Proving Temple's hypothesis for ¹Σg⁺, ³Σu⁺ and ¹Σu⁺ in Be₂⁶⁺ at R = 0.4 bohr

Two electrons move in the continuum around fixed nuclei: Be(1) and Be(2) are a distance R apart, where R = 0.4. In atomic units Ĥ = h₁ + h₂ + 1/r₁₂, with h = −∇²/2 − 4/r_Be(1) − 4/r_Be(2). Energies omit the nuclear repulsion, 16/0.4 = 40. The point group is D∞h, of whose rotations about the z axis only multiples of 45° are used to sort the states. In each of the sectors ¹Σg⁺ (totally symmetric), ³Σu⁺ (transforming like z) and ¹Σu⁺, the levels are E₀ ≤ E₁ ≤ …, with each multiplet counted once. How much repulsion must a bound on E₁ keep for Temple's inequality to bound E₀?

Bounds are rounded outwards (lower ones and ρ down, upper ones up). Gaps and widths come from the printed numbers, and the gaps are rounded up.

For a normalized ψ of K symmetrized correlated Gaussians, λ = ⟨Ĥ⟩ is an upper bound and r = (Ĥ − λ)ψ is the residual. If λ < ρ ≤ E₁, then (Ĥ − E₀)(Ĥ − ρ) ≥ 0, which gives Temple's E₀ ≥ λ − ‖r‖²/(ρ − λ). Even with half its kinetic energy, h is certified to stay above −29. So with T the electrons' kinetic energy and any s > 0, Ĥ + c ≥ (T + s)/2 for c = 58 + s/2. Dividing the product by Ĥ + c discounts the residual's short wavelengths, and gives the weighted bound E₀ ≥ λ − μ(ρ + c)/(ρ − λ) for a certified μ ≥ 2⟨r|(T + s)⁻¹|r⟩. Both norms are rounded up far enough to cover the rounding of λ.

The states of h below −1.61 are counted by the eigenvalues above 1 of its Birman–Schwinger kernel. Expanding that in 1300 Sturmians, with a bound on the rest, shows that eigenvalue number 31 is at most 0.927, so there are only 30: 6×σg + 4×σu + 4×πu + 2×πg + 2×δg + δu + φu. Gaussian orbitals |i⟩ approximate those, and 2×πu + σu + δg + πg + 2×σg more, marked °, allow for correlation. Bounds on their residuals prove h ≥ Σ eᵢ|i⟩⟨i| − 1.61(1 − P), where P projects on all 41. These are the main ones used below, with their radius about the centre of charge and their e:

orbital | √⟨r²⟩ | e
1σg | 0.349 | −19.456
1σu | 0.555 | −10.139
1πu | 0.772 | −7.154
2σg | 1.05 | −6.122
2σu | 1.5 | −4.031
3σg | 1.3 | −3.687
4σg | 2.2 | −2.963
3σu | 2.8 | −2.183
4σu | 2.3 | −2.017
6σg | 3.7 | −1.742
5σu° | 1.1 | −0.028
7σg° | 1.0 | 0.318
8σg° | 1.3 | 0.777

Without repulsion a configuration has its bare energy, the sum of its e. A state with an electron outside P is only known to lie above −19.456 − 1.61 = −21.066, a ceiling on every bound from these orbitals. Bazley's projection restores part of the repulsion: by Cauchy–Schwarz, 1/r₁₂ is at least the operator that is (Q r₁₂ Q)⁻¹ on a set Q of configurations and 0 elsewhere, so that replacement lowers every level. A bound is set either by an eigenvalue of the matrix inside Q or by something left outside. Q starts from the lowest two configurations. Each later step adds the lowest one outside if that holds the bound down, and otherwise the one that gains most at that step. The first few give a certificate: with their bare energies D on a diagonal and a rounded matrix M ≥ Q r₁₂ Q, completing squares in D + M⁻¹ − x leaves as many negative ones as there are eigenvalues below x. That is done with the exact M⁻¹ and shown rounded, without terms under 0.0005, and rounding M and x can leave it a little below the table's row for the same configurations. The conclusions use each table's last row, and not these short certificates. Each table also shows how far below λ the two bounds on E₀ fall with that ρ, rounded up.

¹Σg⁺ has 8·9/2 (σg⊗σg) + 5·6/2 (σu⊗σu) + 6·7/2 (πu⊗πu) + 3·4/2 (πg⊗πg) + 3·4/2 (δg⊗δg) + 1·2/2 (δu⊗δu) + 1·2/2 (φu⊗φu) = 86 configurations. With K = 128 (12 s), λ = −36.07164577, ‖r‖² = 1.80, s = 10, c = 63 and μ = 2.76×10⁻⁶.

added to Q | its bare energy | ρ set by | ρ | ρ − λ | Temple gap | weighted gap
nothing |  | 1σg 2σg | −25.578 | 10.49364577 | 0.172 | 0.00000985
(1σg)² | −19.456 − 19.456 = −38.912 | 1σg 2σg | −25.578 | 10.49364577 | 0.172 | 0.00000985
1σg 2σg | −19.456 − 6.122 = −25.578 | Q's matrix | −24.565 | 11.50664577 | 0.157 | 0.00000922
1σg 4σg | −19.456 − 2.963 = −22.419 | Q's matrix | −24.527 | 11.54464577 | 0.156 | 0.00000920
1σg 8σg° | −19.456 + 0.777 = −18.679 | Q's matrix | −24.477 | 11.59464577 | 0.156 | 0.00000918
1σg 6σg | −19.456 − 1.742 = −21.198 | Q's matrix | −24.439 | 11.63264577 | 0.155 | 0.00000915
(1πu)² | −7.154 − 7.154 = −14.308 | Q's matrix | −24.423 | 11.64864577 | 0.155 | 0.00000915
all 86 |  | Q's matrix | −24.360 | 11.71164577 | 0.154 | 0.00000911

Dropping the repulsion already gives ρ > λ. For the first three, with x = −24.529:

rows of M | rows of M⁻¹, to four decimals | diagonal of D + M⁻¹ − x
0.448  −0.119  −0.049 | 2.3214  0.2962  0.0965 | −12.0616
−0.119  1.025  −0.284 | 0.2962  1.0523  0.1528 | 0.0033
−0.049  −0.284  2.051 | 0.0965  0.1528  0.5110 | 2.6210

The quadratic form is about −12.062(v₁ − 0.025v₂ − 0.008v₃)² + 2.622(v₃ + 0.059v₂)² + 0.0014v₂². Outside Q nothing is below 1σg 3σg at −23.143, so E₁ ≥ −24.529, against the table's −24.527.

³Σu⁺ has 8·5 (σg⊗σu) + 6·3 (πu⊗πg) + 3·1 (δg⊗δu) = 61 configurations. With K = 128 (15 s), λ = −27.9119488, ‖r‖² = 1.60, s = 10, c = 63 and μ = 6.20×10⁻⁶.

added to Q | its bare energy | ρ set by | ρ | ρ − λ | Temple gap | weighted gap
nothing |  | 1σg 2σu | −23.487 | 4.4249488 | 0.362 | 0.0000554
1σg 1σu | −19.456 − 10.139 = −29.595 | 1σg 2σu | −23.487 | 4.4249488 | 0.362 | 0.0000554
1σg 2σu | −19.456 − 4.031 = −23.487 | Q's matrix | −22.770 | 5.1419488 | 0.312 | 0.0000486
1σg 3σu | −19.456 − 2.183 = −21.639 | Q's matrix | −22.745 | 5.1669488 | 0.310 | 0.0000484
1σg 5σu° | −19.456 − 0.028 = −19.484 | Q's matrix | −22.701 | 5.2109488 | 0.308 | 0.0000480
1σu 7σg° | −10.139 + 0.318 = −9.821 | Q's matrix | −22.697 | 5.2149488 | 0.307 | 0.0000480
1σu 3σg | −10.139 − 3.687 = −13.826 | Q's matrix | −22.695 | 5.2169488 | 0.307 | 0.0000479
all 61 |  | Q's matrix | −22.682 | 5.2299488 | 0.306 | 0.0000478

Dropping the repulsion already gives ρ > λ. For the first three, with x = −22.746:

rows of M | rows of M⁻¹, to four decimals | diagonal of D + M⁻¹ − x
0.683  −0.136  −0.055 | 1.5000  0.1579  0.0546 | −5.3490
−0.136  1.430  −0.399 | 0.1579  0.7464  0.1150 | 0.0054
−0.055  −0.399  2.665 | 0.0546  0.1150  0.3936 | 1.5006

The quadratic form is about −5.349(v₁ − 0.030v₂ − 0.010v₃)² + 1.501(v₃ + 0.078v₂)² + 0.0010v₂². Outside Q nothing is below 1σg 4σu at −21.473, so E₁ ≥ −22.746, against the table's −22.745.

¹Σu⁺ has 8·5 (σg⊗σu) + 6·3 (πu⊗πg) + 3·1 (δg⊗δu) = 61 configurations. With K = 256 (54 s), λ = −27.0381049, ‖r‖² = 1.31, s = 20, c = 68 and μ = 2.71×10⁻⁶.

added to Q | its bare energy | ρ set by | ρ | ρ − λ | Temple gap | weighted gap
nothing |  | 1σg 2σu | −23.487 | 3.5511049 | 0.369 | 0.0000340
1σg 1σu | −19.456 − 10.139 = −29.595 | 1σg 2σu | −23.487 | 3.5511049 | 0.369 | 0.0000340
1σg 2σu | −19.456 − 4.031 = −23.487 | Q's matrix | −22.740 | 4.2981049 | 0.305 | 0.0000286
1σg 5σu° | −19.456 − 0.028 = −19.484 | Q's matrix | −22.699 | 4.3391049 | 0.302 | 0.0000283
1σg 3σu | −19.456 − 2.183 = −21.639 | Q's matrix | −22.637 | 4.4011049 | 0.298 | 0.0000280
1σu 2σg | −10.139 − 6.122 = −16.261 | Q's matrix | −22.626 | 4.4121049 | 0.297 | 0.0000279
1σu 7σg° | −10.139 + 0.318 = −9.821 | Q's matrix | −22.621 | 4.4171049 | 0.297 | 0.0000279
all 61 |  | Q's matrix | −22.599 | 4.4391049 | 0.296 | 0.0000278

Dropping the repulsion already gives ρ > λ. For the first three, with x = −22.701:

rows of M | rows of M⁻¹, to four decimals | diagonal of D + M⁻¹ − x
0.508  −0.172  −0.118 | 2.1660  0.3224  0.3802 | −4.7280
−0.172  1.421  −0.225 | 0.3224  0.7820  0.2480 | −0.0040
−0.118  −0.225  0.863 | 0.3802  0.2480  1.2754 | 4.4924

The quadratic form is about −4.728(v₁ − 0.068v₂ − 0.080v₃)² + 4.523(v₃ + 0.061v₂)² + 0.0014v₂². Outside Q nothing is below 1σg 3σu at −21.639, so E₁ ≥ −22.701, against the table's −22.699.

Below, E₀ is enclosed by λ and the smallest gap. Separate Ritz calculations bound E₁ from above. The width of E₀'s enclosure is given relative to the ionization energy (the ion's ground energy, from a separate trial function, less this level's upper bound: −19.455 + 36.071 = 16.616 for ¹Σg⁺, −19.455 + 27.911 = 8.456 for ³Σu⁺, −19.455 + 27.038 = 7.583 for ¹Σu⁺).

sector | leading configurations of E₀ → E₁ (uncertified) | E₀ | width | E₁ | E₁ − E₀
¹Σg⁺ | (1σg)² (over 99%) → 1σg 2σg (97%) | [−36.07165488, −36.07164577] | 0.000055% | [−24.36, −24.306] | [11.711, 11.766]
³Σu⁺ | 1σg 1σu (over 99%) → 1σg 2σu (97%) | [−27.9119966, −27.9119488] | 0.00057% | [−22.682, −22.654] | [5.229, 5.258]
¹Σu⁺ | 1σg 1σu (98%) → 1σg 2σu (94%) | [−27.0381327, −27.0381049] | 0.00037% | [−22.599, −22.522] | [4.439, 4.517]

The second Ritz value of ψ's Gaussians, −24.120 in ¹Σg⁺ and −22.584 in ³Σu⁺, is above E₁ and would be a false ρ. The lowest triplet is ³Σu⁺, as the same methods give ³Πu ≥ −25.226, ³Σg⁺ ≥ −24.508, ³Πg ≥ −22.242 and at least −22.133 in every other sector.